Rydberg blockade on an 8×8 array, at detuning Δ = 2

64 atoms sit on a square grid of spacing 1:
  1  2  3  4  5  6  7  8
  9 10 11 12 13 14 15 16
 17 18 19 20 21 22 23 24
 25 26 27 28 29 30 31 32
 33 34 35 36 37 38 39 40
 41 42 43 44 45 46 47 48
 49 50 51 52 53 54 55 56
 57 58 59 60 61 62 63 64
A radius of 1.2 blockades 112 pairs. No such pair may be doubly excited. In units of half the Rabi frequency, H = −Σ σˣᵢ − Δk on the allowed configurations, where k counts excited atoms and Δ = 2. Bound the lowest energy E₀.

Bounds, including those on Hψ/ψ, ⟨k⟩ and the cliques' levels, are rounded outwards (lower ones down, upper ones up). Widths come from the printed bounds.

Keeping the blockade only inside the cliques {1,2}, {3,11}, {4,5}, {6,14}, {7,15}, {8,16}, {9,10}, {12,20}, {13,21}, {17,25}, {18,19}, {22,30}, {23,24}, {26,27}, {28,36}, {29,37}, {31,39}, {32,40}, {33,41}, {34,35}, {38,46}, {42,50}, {43,44}, {45,53}, {47,55}, {48,56}, {49,57}, {51,52}, {54,62}, {58,59}, {60,61}, {63,64} enlarges the space, which can only lower the energy. Each clique is then a superatom whose drive grows as √size, with lowest level −(2 + √(4 + 4×2))/2 > −2.733, so E₀ ≥ −32×2.733 = −87.456. Keeping it inside the larger parts {1…21}, {22…42} and {43…64}, with 11,834, 12,937 and 17,767 states, certified diagonalization gives E₀ ≥ −26.570 − 26.571 − 26.586 = −79.727.

Off-diagonal elements are ≤ 0, so E₀ ≥ min Hψ/ψ for any ψ > 0 (Barta). The N(k) configurations with k excitations leave at most F(k) atoms free to be excited. Take ψ = 1.36ᵏ. Then Hψ/ψ (last column) is lowest for an excited set that leaves the most free:
k | N | F | −k/1.36 − 2k − 1.36F ≥
0 | 1 | 64 | −87.04
1 | 64 | 61 | −85.7
2 | 1904 | 58 | −84.36
3 | 35,012 | 56 | −84.37
4 | 446,421 | 54 | −84.39
5 | 4,197,456 | 51 | −83.04
6 | 30,222,074 | 49 | −83.06
7 | 170,842,828 | 47 | −83.07
8 | 771,464,278 | 45 | −83.09
9 | 2,817,340,064 | 43 | −83.1
10 | 8,395,593,732 | 40 | −81.76
11 | 20,549,001,380 | 38 | −81.77
12 | 41,508,514,090 | 36 | −81.79
13 | 69,441,390,292 | 34 | −81.8
14 | 96,464,506,692 | 32 | −81.82
15 | 111,494,429,212 | 30 | −81.83
16 | 107,397,352,534 | 28 | −81.85
17 | 86,350,284,668 | 26 | −81.86
18 | 58,049,603,538 | 24 | −81.88
19 | 32,696,134,292 | 22 | −81.9
20 | 15,470,473,563 | 21 | −83.27
21 | 6,170,092,456 | 19 | −83.29
22 | 2,083,002,968 | 17 | −83.3
23 | 598,240,868 | 15 | −83.32
24 | 146,995,468 | 13 | −83.33
25 | 31,081,256 | 11 | −83.35
26 | 5,681,732 | 10 | −84.72
27 | 898,016 | 8 | −84.74
28 | 121,316 | 6 | −84.75
29 | 13,544 | 4 | −84.77
30 | 1166 | 3 | −86.14
31 | 68 | 1 | −86.16
32 | 2 | 0 | −87.53
So this ψ gives E₀ ≥ −87.53. From above, ψ = 3.4ᵏ weights the rows by N×11.56ᵏ, mostly k = 24 (1.1%), k = 25 (2.8%), k = 26 (5.8%), k = 27 (10.7%), k = 28 (16.7%), k = 29 (21.5%), k = 30 (21.4%), k = 31 (14.4%) and k = 32 (4.9%). The unrounded weights give ⟨k⟩ ≥ 28.891, so E₀ ≤ −(2 + 2/3.4)⟨k⟩ ≤ −74.77.

Now let ψ be any function of k. Barta gives E₀ ≥ −83.82 if every ratio r(k) = ψ(k+1)/ψ(k) has F(k)r(k) ≤ 83.82 − 2k − k/r(k−1). Rounding each down:
  r(0) = 83.82/64 → 1.309
  r(1) = (83.82 − 2 − 1/1.309)/61 → 1.328
  r(2) = (83.82 − 4 − 2/1.328)/58 → 1.35
  r(3) = (83.82 − 6 − 3/1.35)/56 → 1.349
  then 1.349, 1.374, 1.376, 1.377, 1.378, 1.378, 1.414, 1.422, 1.427, 1.432, 1.438, 1.446, 1.455, 1.466, 1.48, 1.499, 1.451, 1.439, 1.443, 1.458, 1.489, 1.548, 1.502, 1.48, 1.483, 1.566, 1.554, 1.871
and finally 83.82 − 64 − 32/1.871 ≈ 2.7 ≥ 0. This is a tridiagonal eigenproblem with squared off-diagonals (k+1)F(k) = 64, 122, 174, 224, 270, 306, 343, 376, 405, 430, 440, 456, 468, 476, 480, 480, 476, 468, 456, 440, 441, 418, 391, 360, 325, 286, 270, 224, 174, 120, 93, 32. Rayleigh's upper bound replaces F(k) by its mean (k+1)N(k+1)/N(k), giving 64, 119, 165, 204, 235, 259, 277, 289, 296, 298, 296, 291, 283, 272, 260, 247, 232, 218, 203, 189, 176, 163, 152, 142, 132, 124, 115, 106, 93.9, 77.5, 56.0, 30.1.

Barta's and Rayleigh's bounds, each optimized separately, with parameters counted after symmetry and widths relative to the 10.83 that driving provably gains below −64:
  ψ(k), from the two tridiagonal eigenvalues (32 parameters, 1 s): [−83.82, −74.83], 83%
The larger parts do better from below, and narrow that to [−79.727, −74.83], 45%.

Elsewhere ψ(k) gives [−13.97, −13.10] at Δ = −4, [−42.49, −33.13] at Δ = 0 and [−641.66, −641.49] at Δ = 20. For large Δ the ends approach −32Δ − 32/Δ and −32Δ − 30.1/Δ.